Weighted cluster bounds for the Kondo–Heisenberg model on the chain at n = 1/3

Spin-½ electrons move on an infinite one-dimensional lattice. Each site i also has a localized spin ½, labelled i′. The bonds are j–(j+1). Each site has two bonds.

  H = Σ_bonds [−t T_ij + J′ S_i′·S_j′] + Σ_sites J_K S_i·S_i′,

with T_ij = Σ_σ (c†_iσ c_jσ + h.c.), n_i = n_i↑ + n_i↓ and S_i the spin at i. Here t = 1, J′ = 2 and J_K = −4. There are n = 1/3 electrons per site, and e is the ground-state energy per site. How well do clusters of 2 to 5 sites bound e from below?

Bounds are rounded outwards (lower ones down, upper ones up), and levels are rounded down unless marked “about”. Unless stated otherwise, gaps and percentages come from the printed numbers.

Single bonds. Sharing each site's terms equally among its bonds writes H as a sum of two-site operators h.
  1 per cell: h = −T_12 + 2 S_1′·S_2′ − 2(S_1·S_1′ + S_2·S_2′). With N = 0 to 4 electrons the lowest levels are −1.5, −√7 ≥ −2.6458, −3.7542, −√7 ≥ −2.6458 and −1.5.
A bond holds N = 2/3 on average, and the cheapest mixture has N = 0 and 1, with weights 1/3 and 2/3, so e ≥ 1/3 × (−1.5) + 2/3 × (−2.6458) ≥ −2.2639.

Upper bounds come from trial states. Uncorrelated sites, filled at random so as to minimize just the on-site terms, have energy −1/3. A Fermi sea among frozen local spins (hardly any net spin) gives e ≤ −1.2187. Matrix-product states of bond dimension 16, 40 and 100 give e ≤ −1.6260, −1.6420 and −1.6460. A gap is the distance from a lower bound to −1.6460, relative to the energy −1/3 + 1.6460 ≈ 1.3127 gained over the uncorrelated sites.

Anderson's clusters. Averaging a ground state over the lattice's symmetries keeps its energy and gives equivalent terms equal means. So if a cluster operator h has the same total coefficient, for each type of term, as one cell of H − μ Σ n_i, then e − (1/3)μ = ⟨h⟩, which is at least the lowest level λ of h over all sectors of particle number and Sᶻ. Each bound has its own best μ, and a cluster's means refer to a mixture of the lowest states of h with the right density. The table gives the lower bound on e when each total is shared equally, and when the shares are optimized.
row | sites | bonds | largest sector | equal weights | optimized | gap | seconds
(a) | 0 1 2 | 2 | 56 | −1.8526 | −1.8081 | 12% | <0.1
(b) | 0 1 2 3 | 3 | 346 | −1.9034 | −1.7863 | 11% | 0.2
(c) | 0 1 2 3 4 | 4 | 2252 | −1.8004 | −1.7242 | 6.0% | 1
With equal weights (b) loses to some smaller cluster. Optimized, (b) with 4 sites beats every equal-weight row.

Number the sites as listed, from 1. Row (a) has bonds 12 23. Its optimized weights, at μ = −2.29, round to
  h = −(T_12 + T_23)/2 − 1.28(S_1·S_1′ + S_3·S_3′)/2 − 2.72 S_2·S_2′ + 2(S_1′·S_2′ + S_2′·S_3′)/2 + 1.07(n_1 + n_3)/2 + 1.22 n_2.
With 0, 1, 2, … electrons the lowest levels are about −1.000, −1.046, −1.034, −0.61, 0.05, 1.42, 3.58. The proved minimum gives e ≥ −1.0464 − 2.29 × 1/3 ≥ −1.8098. A separate certificate, not shown, has less rounded coefficients, and its own minimum over all particle numbers gives −1.8081.

Row (b) has bonds 12 23 34. Its optimized weights, at μ = −2.31, round to
  h = −0.69(T_12 + T_34)/2 − 0.31 T_23 − 1.19(S_1·S_1′ + S_4·S_4′)/2 − 2.81(S_2·S_2′ + S_3·S_3′)/2 + 1.01(S_1′·S_2′ + S_3′·S_4′)/2 + 0.99 S_2′·S_3′ + 0.78(n_1 + n_4)/2 + 1.53(n_2 + n_3)/2.
The levels are about −1.000, −1.016, −1.016, −0.83, −0.62, 0.16, 0.95, 2.26, 3.62. The proved minimum gives e ≥ −1.0165 − 2.31 × 1/3 = −1.7865. A separate certificate with less rounded coefficients gives −1.7863.

Row (c) has bonds 12 23 34 45. In its certificate, at μ = −2.29, h is the sum over rows of the coefficient times the average of the operators.
operators | equal share | mean at equal shares (uncertified) | optimized coefficient, rounded
T_ij, total −1:
  T_12, T_45 | 1/2 | 0.46 | −0.33
  T_23, T_34 | 1/2 | 0.89 | −0.67
S_i·S_i′, total −4:
  S_1·S_1′, S_5·S_5′ | 2/5 | 0.03 | −0.6
  S_2·S_2′, S_4·S_4′ | 2/5 | 0.05 | −2.05
  S_3·S_3′ | 1/5 | 0.08 | −1.35
S_i′·S_j′, total 2:
  S_1′·S_2′, S_4′·S_5′ | 1/2 | −0.57 | 0.66
  S_2′·S_3′, S_3′·S_4′ | 1/2 | −0.36 | 1.34
n_i, total 2.29:
  n_1, n_5 | 2/5 | 0.15 | 0.37
  n_2, n_4 | 2/5 | 0.41 | 1.15
  n_3 | 1/5 | 0.55 | 0.77
The levels are about −0.934, −0.960, −0.961, −0.89, −0.76, −0.52, −0.20, 0.30, 1.12, 2.33, 3.65. The proved minimum gives e ≥ −0.9612 − 2.29 × 1/3 ≥ −1.7246. A separate certificate with less rounded coefficients gives −1.7242. Equal weights let ⟨T_23⟩ exceed ⟨T_12⟩ by 0.43, and the optimum brings both to about 0.62.

Reweighting (c) gains 0.0762, or 49% of its gap at equal weights. By the unrounded bounds of separate runs, reweighting only n_i gives 56% of that gain, only S_i·S_i′ with S_i′·S_j′ gives 49% and only T_ij gives 47%. Reweighting all but n_i gives 81%, all but S_i·S_i′ with S_i′·S_j′ gives 58% and all but T_ij gives 99%.

The gap 0.0782 of (c) splits among the terms of H by the difference of their uncertified means:
term | coefficient per site | mean in the bound | in the best trial state | part of the gap
T_ij | −1 | 0.6195 | 0.5875 | 0.032
S_i·S_i′ | −4 | 0.0505 | 0.0514 | −0.004
S_i′·S_j′ | 2 | −0.4513 | −0.4264 | 0.050

Result: −1.7242 ≤ e ≤ −1.6460, a gap of 6.0%. The lower bound comes from the separate certificate for row (c). The best mean-field energy found, −1.2187, is too high by 0.4273 to 0.5055.